Magnetization steps of spins 1/2 on a tube of 5 stacked triangles

All 15 sites have spin s = 1/2. H = Σ J Sᵢ·Sⱼ over 27 bonds:
J = 3 on 1–2, 1–3, 2–3, 4–5, 4–6, 5–6, 7–8, 7–9, 8–9, 10–11, 10–12, 11–12, 13–14, 13–15, 14–15
J = 1 on 1–4, 2–5, 3–6, 4–7, 5–8, 6–9, 7–10, 8–11, 9–12, 10–13, 11–14, 12–15
Bound the lowest energy E(S) of each total spin. With M the total Sᶻ, which M are provably the ground state's in H − hM?

Bounds on E(S) are rounded outwards (lower ones down, upper ones up), and the largest ε is rounded up. Gaps, steps and percentages come from the printed numbers.

The polarized state has E(15/2) = 15×0.75 + 12×0.25 = 14.25. A magnon Σ uᵢS⁻ᵢ lowers this by ε if εuᵢ = Σⱼ J sⱼ(uᵢ − uⱼ). Here Σⱼ J sⱼ is 3.5 on {1,2,3,13,14,15} and 4 on {4…12}, which leads to ε(ε − 9/2)²(ε² − (3/2)ε + 1/4)(ε² − (5/2)ε + 5/4)(ε² − (21/2)ε + 109/4)²(ε² − (23/2)ε + 131/4)² = 0. The largest ε is the top root of ε² − (23/2)ε + 131/4, just under 6.3091 (2-fold). Magnons are bosons whose hard cores and SᶻSᶻ repulsion (J > 0) only raise the energy, so E(15/2 − k) ≥ 14.25 − 6.3091k, and ε is the saturation field.

For S = 5/2, split H − 2M into solvable pieces, whose minima add up to a lower bound. S(A) sums the spins on the sites A, and a ⊗ b → c gives the sizes of two spins and of their sum. M′ is a piece's own M:
  S₁·S₄ − M′ is least at 1/2 ⊗ 1/2 → 0: −0.75 − 1×0 = −0.75; likewise S₂·S₅, S₃·S₆, S₁₀·S₁₃, S₁₁·S₁₄ and S₁₂·S₁₅
  S₄·S₇ − M′ is least at 1/2 ⊗ 1/2 → 0: −0.75 − 1×0 = −0.75; likewise S₅·S₈, S₆·S₉, S₇·S₁₀, S₈·S₁₁ and S₉·S₁₂
  1.5 S(1,2,3)² − M′ is least at spin 1/2: 1.5×0.75 − 1×(1/2) = 0.625; likewise S(13,14,15)²
  1.5 S(4,5,6)² is least at spin 1/2: 1.5×0.75 = 1.125; likewise S(10,11,12)²
  1.5 S(7,8,9)² is least at spin 1/2: 1.5×0.75 = 1.125
The pieces' fields total 2×1 = 2 on every site. Subtract the squares' s(s+1) terms, 16.875. The sum is −6×0.75 − 6×0.75 + 2×0.625 + 2×1.125 + 1.125 − 16.875 = −21.25, so at M = S, E(S) ≥ −21.25 + 2S.

A moment bound minimizes ⟨H⟩ requiring only ⟨O†O⟩ ≥ 0 for spin polynomials O of a given degree (at degree 3, scalars and vectors on connected sites), and that S² acts as S(S+1) in the moments used. From degree 2 it also uses two facts about a sector's lowest state: ⟨[H, Sᵢ·Sⱼ×Sₖ]⟩ = 0, and ⟨[O, [H, O]]⟩ ≥ 0 for O = Σ c Sᵢ·Sⱼ. At S = 5/2 the sizes are 15 (<0.1 s), 401 (0.8 s) and 1547 (4 s) moments. Certified bounds on E(S), with the pieces retuned for each S:
S | multiplets | magnons ≥ | pieces ≥ | degree 1 ≥ | degree 2 ≥ | degree 3 ≥ | trial ≤
13/2 | 14 | 7.940 | 7.750 | −6.195 | 7.625 | 7.939 | 7.941
11/2 | 90 | 1.631 | 1.250 | −11.445 | 1.479 | 2.017 | 2.132
9/2 | 350 | −4.678 | −5.250 | −15.887 | −4.073 | −3.318 | −3.035
7/2 | 910 | −10.987 | −10.750 | −19.520 | −8.906 | −8.058 | −7.701
5/2 | 1638 | −17.296 | −16.250 | −22.345 | −12.662 | −12.202 | −12.105
3/2 | 2002 | −23.605 | −17.250 | −24.362 | −14.445 | −13.943 | −13.607
1/2 | 1430 | −29.914 | −17.250 | −25.573 | −15.071 | −14.797 | −14.682

Relative to the spectrum's width, about 14.25 + 14.682 = 28.932, the worst gaps to the trial energies are 53% for magnons (at S = 1/2), 14% for pieces (at S = 5/2), 49% for degree 1 (at S = 13/2), 4.2% for degree 2 (at S = 7/2) and 1.2% for degree 3 (at S = 7/2).

M = S is lowest wherever its trial energy − hS is below the lower bound − hS′ of every other spin S′. That proves these steps below saturation:
  M = 1/2 between h = 0 and −13.943 + 14.682 = 0.739
  M = 3/2 between h = −13.607 + 14.797 = 1.19 and −12.202 + 13.607 = 1.405
  M = 5/2 between h = −12.105 + 13.943 = 1.838 and −8.058 + 12.105 = 4.047
  M = 9/2 between h = −3.035 + 8.058 = 5.023 and 2.017 + 3.035 = 5.052
  M = 11/2 between h = 2.132 + 3.318 = 5.45 and 7.94 − 2.132 = 5.808
  M = 13/2 between h = 7.941 − 2.017 = 5.924 and 14.25 − 7.941 = 6.309
The widest of these, at 1/3 of the full M, spans 35% of the saturation field. The table leaves M = 7/2 undecided.